Boundary terms in a cluster bound for the Kondo lattice model on the dimerized zigzag ladder at n = 2/3

Spin-½ electrons move on an infinite one-dimensional lattice with sites A and B in each cell. Each site i also has a localized spin ½, labelled i′. Each cell's bonds, with the far end's cell offset in brackets, are of three types:
  α (strong): A–B, with t = 1
  β (weak): B–A(1), with t = 0.3
  γ (second neighbours): A–A(1), B–B(1), with t = −0.3
Each site has four bonds.

  H = −Σ_bonds t T_ij + Σ_sites J_K S_i·S_i′,

with T_ij = Σ_σ (c†_iσ c_jσ + h.c.), n_i = n_i↑ + n_i↓ and S_i the spin at i. Here J_K = 6. There are n = 2/3 electrons per site, or 4/3 per cell, and e is the ground-state energy per site.

Take the cluster A0 B0 A1, with sites numbered 1 to 3 in that order. Sites are named by position, so B1 is site B of cell 1. Which equalities between the means of equivalent operators raise its lower bound on e most, starting from equal weights?

Bounds are rounded outwards (lower ones down, upper ones up). Gaps and percentages come from the printed numbers.

Averaging a ground state over the lattice's symmetries keeps its energy and gives equivalent terms equal means. All sites are equivalent. So if a cluster operator h has the same total coefficient, for each type of term, as one cell of H − μ Σ n_i, then 2e − (4/3)μ = ⟨h⟩, which is at least the lowest level λ of h over all sectors of particle number and Sᶻ. Each bound has its own best μ, and a cluster's means refer to a mixture of the lowest states of h with the right density. The cluster has the bonds α 12, β 23, γ 13. Equal weights give
  h = −T_12 − 0.3 T_23 + 0.6 T_13 + 4(S_1·S_1′ + S_2·S_2′ + S_3·S_3′) − μ[(2/3)(n_1 + n_2 + n_3)],
and e ≥ −3.4250 at μ ≈ −3.60. The largest sector has 56 states. Some of the means that should agree are (uncertified)
  S_1·S_1′ −0.396, S_2·S_2′ −0.463, S_3·S_3′ −0.603;
  n_1 0.558, n_2 0.634, n_3 0.808.

Upper bounds come from trial states. Uncorrelated sites, filled at random so as to minimize just the on-site terms, have energy −3. A Fermi sea among frozen local spins in a tripled cell (hardly any net spin, densities that differ by up to 0.41 on equivalent sites) gives e ≤ −1.4778. Matrix-product states of bond dimension 16, 40 and 100 give e ≤ −3.2912, −3.2939 and −3.2946. A gap is the distance from a lower bound to −3.2946, relative to the energy −3 + 3.2946 = 0.2946 gained over the uncorrelated sites.

If operators F and G are equivalent in the lattice, a multiple of F − G may be added to h, and the best one forces ⟨F⟩ = ⟨G⟩. We write X_ij = Σ_σ (c†_iσ c_jσ + h.c.) n_i,−σ and S_ij = ½ c†_i σ c_j + h.c. (σ being the Pauli matrices). For the five types of operator whose means disagree most, among simple ones on up to three orbitals, imposing just the most violated relation gives
  n_3 − n_1, with mean 0.250: e ≥ −3.4130;
  S_1·S_1′ − S_3·S_3′, with mean 0.207: e ≥ −3.4114;
  S_1′·S_12 − S_2′·S_12, with mean 0.026: e ≥ −3.4247;
  S_2′·S_23 − S_3′·S_23, with mean 0.014: e ≥ −3.4249;
  n_3 S_2·S_2′ − n_2 S_3·S_3′, with mean 0.007: e ≥ −3.4221.
Each step below makes such trials and keeps the best, reoptimizing all coefficients. An arrow is a translation, and ~ another symmetry.
step | F | G | their sites | ⟨F⟩, ⟨G⟩ before | both after | lower bound | its rise as a share of the starting gap
1 | S_1·S_1′ | S_3·S_3′ | A0 → A1 | −0.396, −0.603 | −0.489 | −3.4114 | 10%
2 | n_1 | n_3 | A0 → A1 | 0.675, 0.660 | 0.672 | −3.4086 | 2.1%
3 | S_2′·S_12 | S_1′·S_12 | B0 A0 ~ A0 B0 | −0.270, −0.312 | −0.287 | −3.4076 | 0.8%
4 | S_3′·S_23 | S_2′·S_23 | A1 B0 ~ B0 A1 | −0.261, −0.291 | −0.278 | −3.4073 | 0.2%
5 | X_23 | X_32 | B0 A1 ~ A1 B0 | −0.004, −0.008 | −0.006 | −3.4072 | 0.1%

At step 2 the largest mismatch, 0.016 between S_3′·S_23 and S_2′·S_23, would have gained 0.0001, against 0.0028 for the one kept. Steps 3, 4 and 5 bring in operators that h did not contain. Rounded to three decimals, the final certificate, at μ = −3.651, adds to h
  1.507(S_1·S_1′ − S_3·S_3′) + 0.961(n_1 − n_3) + 0.098(S_2′·S_12 − S_1′·S_12) + 0.069(S_3′·S_23 − S_2′·S_23) + 0.061(X_23 − X_32).
With 0, 1, 2, … electrons the lowest levels are about 0.00, −1.37, −1.946, −1.928, 1.40, 6.76, 14.60. The proved minimum gives e ≥ [−1.9464 − 3.651 × 4/3]/2 = −3.4072.

Optimizing the weights of H's terms imposes 4 relations and gives −3.4083. Whole families (on any orbitals, primed or not), with d_i = n_i↑ n_i↓, add to that:
family | more relations | lower bound | share of that gap closed
+ S_k·S_ij | 2 | −3.4071 | 1.1%
+ n_k S_i·S_j | 6 | −3.4074 | 0.8%
+ S_i·S_j | 2 | −3.4077 | 0.5%
+ d_k S_i·S_j | 6 | −3.4079 | 0.4%
+ d_i | 2 | −3.4080 | 0.3%
+ X_ij | 2 | −3.4080 | 0.3%
+ the families on up to two orbitals together | 8 | −3.4069 | 1.2%
+ the families on up to three orbitals together | 22 | −3.4060 | 2.0%
The single families' largest mismatches at the optimized weights are S_3′·S_23 −0.261 against S_2′·S_23 −0.295; n_3 S_2′·S_3′ 0.030 against n_2 S_2′·S_3′ 0.021; S_2·S_3′ −0.021 against S_2′·S_3 −0.032; d_1 S_1′·S_2′ −0.001 against d_2 S_1′·S_2′ −0.002; d_2 0.0025 against d_3 0.0015; X_32 −0.003 against X_23 −0.011.
The family n_i d_j, with two relations, gains next to nothing alone and has no row. The last row took 0.3 s from a warm start, and the five chosen relations reach 94% of its gain over their starting point.

The gap 0.1114 of the best bound splits among the terms of H by the difference of their uncertified means:
term | coefficient per site | mean in the bound | in the best trial state | part of the gap
S_i·S_i′ | 6 | −0.4881 | −0.4925 | −0.0264
T_ij on α bonds | −0.5 | 0.5459 | 0.4966 | 0.0247
T_ij on β bonds | −0.15 | 0.4057 | 0.2169 | 0.0283
T_ij on γ bonds | 0.3 | −0.4788 | −0.1967 | 0.0846
These approximate parts add up to 0.1112.

Result: −3.4060 ≤ e ≤ −3.2946, a gap of 38%. The lower bound comes from adding the families on up to three orbitals together, by a separate certificate that is not shown.